Order of two Bloch levels at k = (1/2, 1/2, 1/2) in a body-centred tetragonal lattice with space group I422

A particle in the infinite continuum has H = −∇² + V, with

V = 0.3 C₁ − 0.4 C₂ − 0.3 C₃
C₁ = cos 2z
C₂ = cos x cos z + cos y cos z
C₃ = sin 2x sin y sin 3z − sin x sin 2y sin 3z

The coordinates are the phases bᵢ·r of the conventional cell's reciprocal basis, so ∇² = ∂x² + ∂y² + 0.25∂z², with energies in units of ħ²b₁²/2m. Reciprocal vectors G = (h, j, l) have integer entries with h + j + l even, and |G|² = h² + j² + 0.25l².

At Bloch vectors ±k, with k = (1/2, 1/2, 1/2), sector A is odd under (x, y, z) → (−y, −x, −z) and (−x, y, −z). Sector B is even under (−x, y, −z) and (−y, x, z). Bound their lowest levels, E_A and E_B, and Δ = E_B − E_A.

Bounds are rounded outwards (lower ones down, upper ones up), and each term in a sum's upper bound is rounded up. Percentages, and bounds on Δ for this V, come from the printed numbers.

Term by term V ≥ −(0.3×1 + 0.4×2 + 0.3×2) = −1.7, and subdividing the cell proves V ≥ v = −0.762.

Sector A has symmetrized waves of kinetic energy 0.5625, 1.0625, 2.0625, …, of which eleven are needed.

function | kinetic energy t | mean square
f₁ = cos(x/2) cos(y/2) sin(z/2) | 0.5625 | 1/8
f₂ = cos(x/2) cos(y/2) sin(3z/2) | 1.0625 | 1/8
f₃ = cos(x/2) cos(y/2) sin(5z/2) | 2.0625 | 1/8
f₄ = cos(3x/2) cos(y/2) sin(z/2) + cos(x/2) cos(3y/2) sin(z/2) | 2.5625 | 1/4
f₅ = cos(3x/2) cos(y/2) sin(3z/2) + cos(x/2) cos(3y/2) sin(3z/2) | 3.0625 | 1/4
f₆ = sin(3x/2) sin(y/2) cos(5z/2) − sin(x/2) sin(3y/2) cos(5z/2) | 4.0625 | 1/4
f₇ = sin(3x/2) sin(y/2) cos(7z/2) − sin(x/2) sin(3y/2) cos(7z/2) | 5.5625 | 1/4
f₈ = sin(5x/2) sin(y/2) cos(5z/2) − sin(x/2) sin(5y/2) cos(5z/2) | 8.0625 | 1/4
f₉ = sin(5x/2) sin(y/2) cos(7z/2) − sin(x/2) sin(5y/2) cos(7z/2) | 9.5625 | 1/4
f₁₀ = sin(5x/2) sin(3y/2) cos(5z/2) − sin(3x/2) sin(5y/2) cos(5z/2) | 10.0625 | 1/4
f₁₁ = sin(5x/2) sin(3y/2) cos(7z/2) − sin(3x/2) sin(5y/2) cos(7z/2) | 11.5625 | 1/4

C₁f₁ = −(1/2) f₂ + (1/2) f₃
C₂f₁ = −(1/2) f₁ + (1/2) f₂ − (1/4) f₄ + (1/4) f₅
C₃f₁ = (1/8) f₆ − (1/8) f₇ + (1/8) f₈ − (1/8) f₉ + (1/8) f₁₀ − (1/8) f₁₁
Vf₁ = 0.2 f₁ − 0.35 f₂ + 0.15 f₃ + 0.1 f₄ − 0.1 f₅ − 0.0375 f₆ + 0.0375 f₇ − 0.0375 f₈ + 0.0375 f₉ − 0.0375 f₁₀ + 0.0375 f₁₁

So f₁ has energy θ = 0.5625 + 0.2 = 0.7625, and squared couplings (after normalization) w₂ = 0.35² = 0.1225, w₃ = 0.15² = 0.0225, w₄ = 0.1²×2 = 0.02, w₅ = 0.1²×2 = 0.02, w₆ = 0.0375²×2 = 0.0028125, w₇ = 0.0375²×2 = 0.0028125, w₈ = 0.0375²×2 = 0.0028125, w₉ = 0.0375²×2 = 0.0028125, w₁₀ = 0.0375²×2 = 0.0028125 and w₁₁ = 0.0375²×2 = 0.0028125. Orthogonal to f₁, H ≥ t + v ≥ 1.0625 − 0.762 = 0.3005. By the Schur complement, any E below 0.3005 with Σ w/(t + v − E) ≤ θ − E is a lower bound. At E = 0.1 the sum is 0.1225/0.2005 + 0.0225/1.2005 + 0.02/1.7005 + 0.02/2.2005 + 0.0028125/3.2005 + 0.0028125/4.7005 + 0.0028125/7.2005 + 0.0028125/8.7005 + 0.0028125/9.2005 + 0.0028125/10.7005 ≤ 0.611 + 0.019 + 0.012 + 0.010 + 0.001 + 0.001 + 0.001 + 0.001 + 0.001 + 0.001 = 0.658, and θ − E = 0.6625, so E_A ≥ 0.1. Temple's inequality gives nothing from f₁, since 0.3005, the bound on the sector's second level, doesn't exceed θ. V averages 0 in f₂, so f₁ + u f₂ has energy (0.7625 − 0.7 u + 1.0625 u²)/(1 + u²), and u = 0.66 gives E_A ≤ 0.54.

Sector B starts at t = 0.5625, 1.0625, 2.0625, …, of which eleven are needed.

function | t | mean square
g₁ = cos(x/2) cos(y/2) cos(z/2) | 0.5625 | 1/8
g₂ = cos(x/2) cos(y/2) cos(3z/2) | 1.0625 | 1/8
g₃ = cos(x/2) cos(y/2) cos(5z/2) | 2.0625 | 1/8
g₄ = cos(3x/2) cos(y/2) cos(z/2) + cos(x/2) cos(3y/2) cos(z/2) | 2.5625 | 1/4
g₅ = cos(3x/2) cos(y/2) cos(3z/2) + cos(x/2) cos(3y/2) cos(3z/2) | 3.0625 | 1/4
g₆ = sin(3x/2) sin(y/2) sin(5z/2) − sin(x/2) sin(3y/2) sin(5z/2) | 4.0625 | 1/4
g₇ = sin(3x/2) sin(y/2) sin(7z/2) − sin(x/2) sin(3y/2) sin(7z/2) | 5.5625 | 1/4
g₈ = sin(5x/2) sin(y/2) sin(5z/2) − sin(x/2) sin(5y/2) sin(5z/2) | 8.0625 | 1/4
g₉ = sin(5x/2) sin(y/2) sin(7z/2) − sin(x/2) sin(5y/2) sin(7z/2) | 9.5625 | 1/4
g₁₀ = sin(5x/2) sin(3y/2) sin(5z/2) − sin(3x/2) sin(5y/2) sin(5z/2) | 10.0625 | 1/4
g₁₁ = sin(5x/2) sin(3y/2) sin(7z/2) − sin(3x/2) sin(5y/2) sin(7z/2) | 11.5625 | 1/4

C₁g₁ = (1/2) g₂ + (1/2) g₃
C₂g₁ = (1/2) g₁ + (1/2) g₂ + (1/4) g₄ + (1/4) g₅
C₃g₁ = (1/8) g₆ + (1/8) g₇ + (1/8) g₈ + (1/8) g₉ + (1/8) g₁₀ + (1/8) g₁₁
Vg₁ = −0.2 g₁ − 0.05 g₂ + 0.15 g₃ − 0.1 g₄ − 0.1 g₅ − 0.0375 g₆ − 0.0375 g₇ − 0.0375 g₈ − 0.0375 g₉ − 0.0375 g₁₀ − 0.0375 g₁₁

Here θ = 0.5625 − 0.2 = 0.3625, and w₂ = 0.05² = 0.0025, w₃ = 0.15² = 0.0225, w₄ = 0.1²×2 = 0.02, w₅ = 0.1²×2 = 0.02, w₆ = 0.0375²×2 = 0.0028125, w₇ = 0.0375²×2 = 0.0028125, w₈ = 0.0375²×2 = 0.0028125, w₉ = 0.0375²×2 = 0.0028125, w₁₀ = 0.0375²×2 = 0.0028125 and w₁₁ = 0.0375²×2 = 0.0028125. E must stay below 1.0625 − 0.762 = 0.3005. At E = 0.25 the sum is 0.0025/0.0505 + 0.0225/1.0505 + 0.02/1.5505 + 0.02/2.0505 + 0.0028125/3.0505 + 0.0028125/4.5505 + 0.0028125/7.0505 + 0.0028125/8.5505 + 0.0028125/9.0505 + 0.0028125/10.5505 ≤ 0.050 + 0.022 + 0.013 + 0.010 + 0.001 + 0.001 + 0.001 + 0.001 + 0.001 + 0.001 = 0.101, and θ − E = 0.1125, so E_B ≥ 0.25. Temple fails, as 0.3005 ≤ θ. V averages 0 in g₃, so g₁ + u g₃ has energy (0.3625 + 0.3 u + 2.0625 u²)/(1 + u²), and u = −0.088 gives E_B ≤ 0.35.

So far −0.29 ≤ Δ ≤ 0.25, which leaves the order open. Now let P project on a sector's n functions of least kinetic energy, listed above or not. Ritz's upper bound ignores the rest. Schur's lower bound keeps the couplings to them, but lowers V to −0.762 among them. Aronszajn's lowers W = V + 0.762 ≥ 0 to WP(PWP)⁻¹PW, and also bounds the second level, which Temple's inequality needs.

sector | n | Ritz (upper) | Schur | Aronszajn | Temple | (upper − best lower)/splitting | time
A | 1 | 0.77 | 0.10 | 0.20 | −0.82 | 300% | 4 ms
A | 3 | 0.532 | 0.514 | 0.514 | 0.458 | 9.5% | 5 ms
A | 7 | 0.5255 | 0.5170 | 0.5174 | 0.4798 | 4.3% | 11 ms
A | 16 | 0.5203 | 0.5188 | 0.5188 | 0.5023 | 0.79% | 15 ms
A | 37 | 0.51924 | 0.51888 | 0.51888 | 0.51371 | 0.19% | 20 ms
A | 84 | 0.51890900 | 0.51890821 | 0.51890821 | 0.51888631 | 0.00042% | 27 ms
B | 1 | 0.363 | 0.257 | 0.265 | no bound | 52% | 5 ms
B | 3 | 0.348 | 0.321 | 0.322 | 0.259 | 14% | 5 ms
B | 7 | 0.3317 | 0.3287 | 0.3287 | 0.3071 | 1.6% | 5 ms
B | 16 | 0.3304 | 0.3290 | 0.3290 | 0.3145 | 0.74% | 7 ms
B | 37 | 0.32940 | 0.32913 | 0.32914 | 0.32541 | 0.14% | 12 ms
B | 84 | 0.32915550 | 0.32915502 | 0.32915503 | 0.32914165 | 0.00025% | 28 ms

Hence −0.18975397 ≤ Δ ≤ −0.18975271, and B is lower. Among all the levels at this k (uncertified), E_A is band 4 and E_B is band 1.

First-order perturbation theory gives Δ = −0.4. Second order gives 0.7625 − 0.1225/0.5 − 0.0225/1.5 − 0.02/2 − 0.02/2.5 − 0.0028125/3.5 − 0.0028125/5 − 0.0028125/7.5 − 0.0028125/9 − 0.0028125/9.5 − 0.0028125/11 ≈ 0.4819 for A, which is provably too low, by about 20% of |Δ|. For B it gives 0.3625 − 0.0025/0.5 − 0.0225/1.5 − 0.02/2 − 0.02/2.5 − 0.0028125/3.5 − 0.0028125/5 − 0.0028125/7.5 − 0.0028125/9 − 0.0028125/9.5 − 0.0028125/11 ≈ 0.3219, which is provably too low, by about 3.8% of |Δ|.

With λV in place of V, the two unrounded second-order sums predict Δ ≈ −0.4 λ + 0.24 λ².

λ | predicted | certified Δ
−1 | 0.640 | [0.544, 0.545]
0.25 | −0.0850 | [−0.0845, −0.0844]
0.5 | −0.140 | [−0.139, −0.138]
1 | −0.160 | [−0.190, −0.189]
2 | 0.160 | [−0.214, −0.213]
4 | 2.24 | [−0.214, −0.213]